Li²⁺ in a spherical cavity with a screening cloud and a Neumann wall: Temple and Lehmann bounds

In atomic units, H = −½∇² − 3/r + 3 − r² acts in the 3D continuum region r < 1, with ∂ψ/∂r = 0 at r = 1. The terms after the first two are the potential of a uniform cloud of charge −2 that fills the ball. Enclose E, the lowest level with ℓ = 2. Levels are counted within that sector.

Bounds, including intermediate ones, are rounded outwards (lower ones down, upper ones up). Gaps come from the printed numbers.

If E < ρ ≤ E₂, the second level, then (H − E)(H − ρ) ≥ 0. That gives Temple's E ≥ ⟨H⟩ − variance/(ρ − ⟨H⟩) whenever ⟨H⟩ < ρ. A polynomial with one node whose local energy Hψ/ψ is proved to exceed 23.5 shows that E₂ does too. Rounding down, take ρ = 23.

Put r = x and write the radial function as r² f(x). On 0 < x < 1,
  Hf = [−x f″ − 6f′ − (6 − 6x + 2x³)f]/(2x).
The measure is x⁶ dx, and f needs f′(1) = −2f(1). The first three basis functions are
  f₁ = 3 − 2x,  Hf₁ = −3/x + 15 − 6x − 3x² + 2x³
  f₂ = 4x − 3x²,  Hf₂ = −12/x + 9 + 21x − 9x² − 4x³ + 3x⁴
  f₃ = 5x² − 4x³,  Hf₃ = −35 + 33x + 27x² − 12x³ − 5x⁴ + 4x⁵
i, j | ⟨fᵢ, fⱼ⟩ | ⟨fᵢ, Hfⱼ⟩ | ⟨Hfᵢ, Hfⱼ⟩
1, 1 | 29/126 | 2207/2310 | 243029/60060
1, 2 | 19/90 | 8219/9240 | 8804/2145
2, 2 | 97/495 | 2413/2730 | 30307/5460
1, 3 | 32/165 | 947/1144 | 41241/10010
2, 3 | 2/11 | 13016/15015 | 9137/1365
3, 3 | 73/429 | 79999/90090 | 1317233/145860

Alone, f₁ has ⟨H⟩ = 6621/1595 ≈ 4.15110 and variance 0.3495. Subtracting 0.3495/18.85 ≈ 0.01854 gives E ≥ 4.1325.
The 2×2 secular equation ε² − 28.2590ε + 99.7498 ≈ 0 has roots 4.1349 and 24.125 (rounded up), so E ≤ 4.1349. Lehmann's vector, which maximizes the Temple bound, is near
  f = 9f₁ − 2f₂ = 27 − 26x + 6x²,
  Hf = −3/x + 117 − 96x − 9x² + 26x³ − 6x⁴,
with ⟨H⟩ ≈ 4.1348629 and variance 2.354e-4. Subtracting 2.354e-4/18.87 ≈ 0.0000125 gives E ≥ 4.1348504.
The 3×3 secular equation ε³ − 83.1581ε² + 1635.96ε − 5413.40 ≈ 0 has roots 4.1349, 23.639 and 55.385 (rounded up), so E ≤ 4.1349. Lehmann's vector is near
  f = 71f₁ − 18f₂ + f₃ = 213 − 214x + 59x² − 4x³,
  Hf = 3/x + 868 − 771x − 24x² + 202x³ − 59x⁴ + 4x⁵,
with ⟨H⟩ ≈ 4.13487586 and variance 4.213e-4. Subtracting 4.213e-4/18.87 ≈ 0.00002233 gives E ≥ 4.1348535.

The gap is given relative to Δ = E₂ − E ≈ 19.4:
functions | Ritz upper | Temple with Ritz's vector | Lehmann lower | gap/Δ | seconds
1 | 4.152 | 4.132 | 4.132 | 0.0010 | 0.002
2 | 4.1348581 | 4.1348494 | 4.1348504 | 4.0e-7 | 0.002
3 | 4.1348552 | 4.1348527 | 4.1348536 | 8.2e-8 | 0.003

Local-energy bounds on the same level with ∂ψ/∂r = −σψ at r = 1:
σ | lower | upper
0 | 4.134 | 4.135
1 | 5.948 | 5.949
10 | 11.617 | 11.618
∞ (ψ = 0) | 14.213 | 14.214